Three-index conditions on a few orbitals: FSS with S1–S2 at 3.8 Å, (7e, 6o)

The model geometry is Cs, with these bond lengths in Å: S1–F 1.65; S1–S2 1.90. Angle: S2–S1–F 109°. From there S1–S2 is set to 3.8 Å, the pieces moving rigidly. H is the Coulomb Hamiltonian of 7 electrons in the 6 natural orbitals of a ²A″ CASSCF/cc-pVDZ solution, with 17 inner orbitals (14 a′, 3 a″) kept full. This finite model is defined by its integrals in double precision, and its lower bounds say nothing about the continuum.

Orbitals (Cs labels; main atomic weights):
1 (a″): π*(S1–F); F 2p 54%, S1 3p 46%
2 (a′): σ(S1–F); F 2p 70%, S1 3p 27%
3 (a′): σ(S1–S2); S2 3p 50%, S1 3p 48%
4 (a″): S2 3pπ
5 (a′): σ*(S1–S2); S2 3p 50%, S1 3p 48%
6 (a′): σ*(S1–F); S1 3p 57%, F 2p 23%, non-valence 12%

The determinant Φ with occupations |222100⟩ and unpaired spins up lies at −894.2504 hartree. E is H's lowest doublet eigenvalue, in millihartree (mEh) from there, and −E will be called the correlation energy. On which orbitals must T1 and T2′ be imposed to mend the DQG lower bound?

Energy bounds are rounded outwards (lower ones down, upper ones up). The gaps and percentages that follow come from the printed numbers.

⟨H⟩ is linear in the one- and two-electron density matrices (the moments), so its minimum under conditions that every state obeys is a lower bound, here certified in interval arithmetic. The minimizing moments are called the optimum. With annihilators a, occupations n = a†a and their total N, ⟨B†B⟩ ≥ 0 for any linear combination B of monomials aa (D), a†a† (Q) or a†a (G). For aaa (T1) or a†aa (T2), the three-electron terms cancel in ⟨B†B + BB†⟩ ≥ 0. T2′ is ⟨B†B + CC†⟩ ≥ 0, where C is of type a†aa and B adds single annihilators to it. With S_z = S = 1/2, the sum rules are ⟨X(N↑ − 4)⟩ = ⟨X(N↓ − 3)⟩ = ⟨XS₊⟩ = 0 for X = 1 or a†a.

Full CI (102 ²A″ functions) gives a state Ψ with the leading weights |222100⟩ 0.461, |220120⟩ 0.299, |221110⟩ 0.221, |202102⟩ 0.0085, |200122⟩ 0.0055, |201112⟩ 0.0041 and occupations 1.999, 1.963, 1.166, 1.000, 0.834, 0.037. With such a weight, Φ may lie well above the Hartree–Fock determinant, which would make relative gaps look smaller. Ψ proves E ≤ −174.0028 and is numerically exact, so a lower bound's gap to that is its own slack. DQG gives E ≥ −174.716 in 0.2 s, a gap of 0.7132 mEh, or 0.41% of the correlation energy.

Restricted to k orbitals, T1 and T2′ are matrices with one row for each operator, or C(2k,3) + 2k C(2k,2) + 2k rows. The DQG optimum, with (uncertified) occupations 1.998, 1.962, 1.170, 1.000, 0.832, 0.038, violates them by over 10⁻⁵ on 9 of the 15 pairs, 20 of the 20 triples and 15 of the 15 quadruples of orbitals. An eigenvalue is the least value of a condition's mean square over B with coefficients of norm 1. Each line below adds the conditions on one of the most violated sets to DQG, or on all sets of a size at once, as separate matrices.
orbitals | rows | lowest eigenvalue | E ≥ | DQG gap closed
{2,4} | 32 | −0.0063 | −174.642 | 10%
{4,6} | 32 | −0.0035 | −174.522 | 27%
{2,3,5} | 116 | −0.010 | −174.544 | 24%
{3,5,6} | 116 | −0.010 | −174.483 | 33%
{2,3,4} | 116 | −0.0065 | −174.635 | 11%
{3,4,5,6} | 288 | −0.012 | −174.470 | 34%
{2,3,5,6} | 288 | −0.012 | −174.0660 | 91%
{2,3,4,5} | 288 | −0.012 | −174.533 | 26%
{1,2,3,5} | 288 | −0.010 | −174.535 | 25%
all pairs | 480 | – | −174.484 | 33%
all triples | 2320 | – | −174.1483 | 80%
all quadruples | 4320 | – | −174.0301 | 96%

Now grow the best of those quadruples, 2 [σ(S1–F)], 3 [σ(S1–S2)], 5 [σ*(S1–S2)] and 6 [σ*(S1–F)], by adding each time the orbital that exposes the lowest eigenvalue. The DQG optimum violates T1 on the set. Take B₁ = a₆↑a₅↑a₂↓ and B₂ = a₆↑a₃↓a₂↑ (braces are anticommutators).
rounded mean of | Ψ | DQG
{B₁†, B₁} = n₂↓n₅↑n₆↑ + (1−n₂↓)(1−n₅↑)(1−n₆↑) = 1 − n₂↓ − n₅↑ − n₆↑ + n₂↓n₅↑ + n₂↓n₆↑ + n₅↑n₆↑ | 0.000 | 0.002
{B₂†, B₂} = n₂↑n₃↓n₆↑ + (1−n₂↑)(1−n₃↓)(1−n₆↑) | 0.000 | 0.000
{B₁†, B₂} = [n₆↑ + (1−n₆↑)]a†₂↓a†₅↑a₃↓a₂↑ = a†₂↓a†₅↑a₃↓a₂↑ | 0.000 | 0.007
In the last column B₂ has a mean square of about zero, which by Cauchy–Schwarz leaves no room for such a cross term. For B = B₁ − B₂, ⟨B†B + BB†⟩ = 0.002 + 0.000 − 2×0.007 = −0.012, against 0.000 in Ψ.
The DQG optimum violates T2′ on the set. Take B₁ = a†₅↑a₆↓a₂↑ and B₂ = a†₃↓a₆↓a₂↓.
rounded mean of | Ψ | DQG
{B₁†, B₁} = n₂↑(1−n₅↑)n₆↓ + (1−n₂↑)n₅↑(1−n₆↓) = n₅↑ − n₂↑n₅↑ + n₂↑n₆↓ − n₅↑n₆↓ | 0.000 | 0.002
{B₂†, B₂} = n₂↓(1−n₃↓)n₆↓ + (1−n₂↓)n₃↓(1−n₆↓) | 0.000 | 0.000
{B₁†, B₂} = −[n₆↓ + (1−n₆↓)]a†₂↑a†₃↓a₅↑a₂↓ = −a†₂↑a†₃↓a₅↑a₂↓ | 0.000 | −0.007
In the last column B₂ has a mean square of about zero, which by Cauchy–Schwarz leaves no room for such a cross term. For B = B₁ + B₂, ⟨B†B + BB†⟩ = 0.002 + 0.000 − 2×0.007 = −0.012, against 0.000 in Ψ. With 288 rows on {2,3,5,6} (0.5 s), E ≥ −174.0660: 91% of the DQG gap is closed.

Adding orbital 1 or 4 would expose an eigenvalue of −0.00024 or −0.00076, so 4 [S2 3pπ] is next. The previous optimum violates T1 on the enlarged set. Take B₁ = a₆↑a₅↓a₂↓ and B₂ = a₄↓a₄↑a₂↓.
rounded mean of | Ψ | optimum
{B₁†, B₁} = n₂↓n₅↓n₆↑ + (1−n₂↓)(1−n₅↓)(1−n₆↑) = 1 − n₂↓ − n₅↓ − n₆↑ + n₂↓n₅↓ + n₂↓n₆↑ + n₅↓n₆↑ | 0.00025 | 0.00028
{B₂†, B₂} = n₂↓n₄↑n₄↓ + (1−n₂↓)(1−n₄↑)(1−n₄↓) | 0.00000 | 0.00012
{B₁†, B₂} = [n₂↓ + (1−n₂↓)]a†₅↓a†₆↑a₄↓a₄↑ = a†₅↓a†₆↑a₄↓a₄↑ | 0.00000 | 0.00033
In the last column the cross term's size exceeds the Cauchy–Schwarz limit √(0.00028×0.00012) = 0.00018. For B = B₁ − B₂, ⟨B†B + BB†⟩ = 0.00028 + 0.00012 − 2×0.00033 = −0.00026, against 0.00025 in Ψ.
The previous optimum violates T2′ on the enlarged set. Take B₁ = a†₆↓a₆↑a₅↓ and B₂ = a†₆↓a₄↓a₄↑.
rounded mean of | Ψ | optimum
{B₁†, B₁} = n₅↓n₆↑(1−n₆↓) + (1−n₅↓)(1−n₆↑)n₆↓ = n₆↓ + n₅↓n₆↑ − n₅↓n₆↓ − n₆↑n₆↓ | 0.00043 | 0.00046
{B₂†, B₂} = n₄↑n₄↓(1−n₆↓) + (1−n₄↑)(1−n₄↓)n₆↓ | 0.00000 | 0.00004
{B₁†, B₂} = [(1−n₆↓) + n₆↓]a†₅↓a†₆↑a₄↓a₄↑ = a†₅↓a†₆↑a₄↓a₄↑ | 0.00000 | 0.00033
In the last column the cross term's size exceeds the Cauchy–Schwarz limit √(0.00046×0.00004) = 0.00014. For B = B₁ − 2B₂, ⟨B†B + BB†⟩ = 0.00046 + 4×0.00004 − 4×0.00033 = −0.00070, against 0.00043 in Ψ. With 580 rows on {2,3,4,5,6} (0.7 s), E ≥ −174.0564: 92% of the DQG gap is closed.

Orbital 1 [π*(S1–F)] comes last. The previous optimum violates T1 on the enlarged set. Take B₁ = a₂↓a₁↓a₁↑ and B₂ = a₆↓a₆↑a₂↓.
rounded mean of | Ψ | optimum
{B₁†, B₁} = n₁↑n₁↓n₂↓ + (1−n₁↑)(1−n₁↓)(1−n₂↓) = 1 − n₁↑ − n₁↓ − n₂↓ + n₁↑n₁↓ + n₁↑n₂↓ + n₁↓n₂↓ | 0.98140 | 0.98127
{B₂†, B₂} = n₂↓n₆↑n₆↓ + (1−n₂↓)(1−n₆↑)(1−n₆↓) | 0.00036 | 0.00035
{B₁†, B₂} = [n₂↓ + (1−n₂↓)]a†₁↑a†₁↓a₆↓a₆↑ = a†₁↑a†₁↓a₆↓a₆↑ | −0.01870 | −0.02039
In the last column the cross term's size exceeds the Cauchy–Schwarz limit √(0.98127×0.00035) = 0.01853. For B = B₁ + 38B₂, ⟨B†B + BB†⟩ = 0.98127 + 1444×0.00035 − 76×0.02039 = −0.06297, against 0.08004 in Ψ.
The previous optimum violates T2′ on the enlarged set. Take B₁ = n₁↓a₅↑, B₂ = n₁↑a₅↑ and B₃ = a†₁↓a₃↓a₁↑.
rounded mean of | Ψ | optimum
{B₁†, B₁} = n₁↓n₅↑ + n₁↓(1−n₅↑) = n₁↓ | 0.99964 | 0.99952
{B₂†, B₂} = n₁↑n₅↑ + n₁↑(1−n₅↑) | 0.99964 | 0.99948
{B₃†, B₃} = n₁↑(1−n₁↓)n₃↓ + (1−n₁↑)n₁↓(1−n₃↓) | 0.00000 | 0.00006
{B₁†, B₂} = n₁↑n₁↓n₅↑ + n₁↑n₁↓(1−n₅↑) = n₁↑n₁↓ | 0.99964 | 0.99946
{B₁†, B₃} = −a†₁↓a†₅↑a₁↓a†₁↓a₃↓a₁↑ = −a†₁↓a†₅↑a₃↓a₁↑ | 0.00000 | −0.00020
{B₂†, B₃} = −a†₁↓a₃↓a₁↑a†₁↑a†₅↑a₁↑ = a†₁↓a†₅↑a₃↓a₁↑ | 0.00000 | 0.00020
For B = B₁ − B₂ + B₃, the last column gives ⟨B†B + BB†⟩ = 0.99952 + 0.99948 + 0.00006 − 2×0.99946 − 2×0.00020 − 2×0.00020 = −0.00066, against 0.00000 in Ψ. With 1,024 rows on {1,2,3,4,5,6} (2.0 s), E ≥ −174.0040: 99.8% of the DQG gap is closed, and 0.0012 mEh (0.00069% of the correlation energy) is left.

Leaving one orbital out loses part of the full gain, from DQG to T1 and T2′ on all orbitals:
orbital | occupation in Ψ | E ≥ | share of the full gain lost
1 [π*(S1–F)] | 1.999 | −174.0564 | 7.4%
2 [σ(S1–F)] | 1.963 | −174.441 | 61%
3 [σ(S1–S2)] | 1.166 | −174.1992 | 27%
4 [S2 3pπ] | 1.000 | −174.0180 | 2.0%
5 [σ*(S1–S2)] | 0.834 | −174.2007 | 28%
6 [σ*(S1–F)] | 0.037 | −174.504 | 70%

So 4 of the 6 orbitals, with 28% of the rows, bring 91% of what all 6 gain.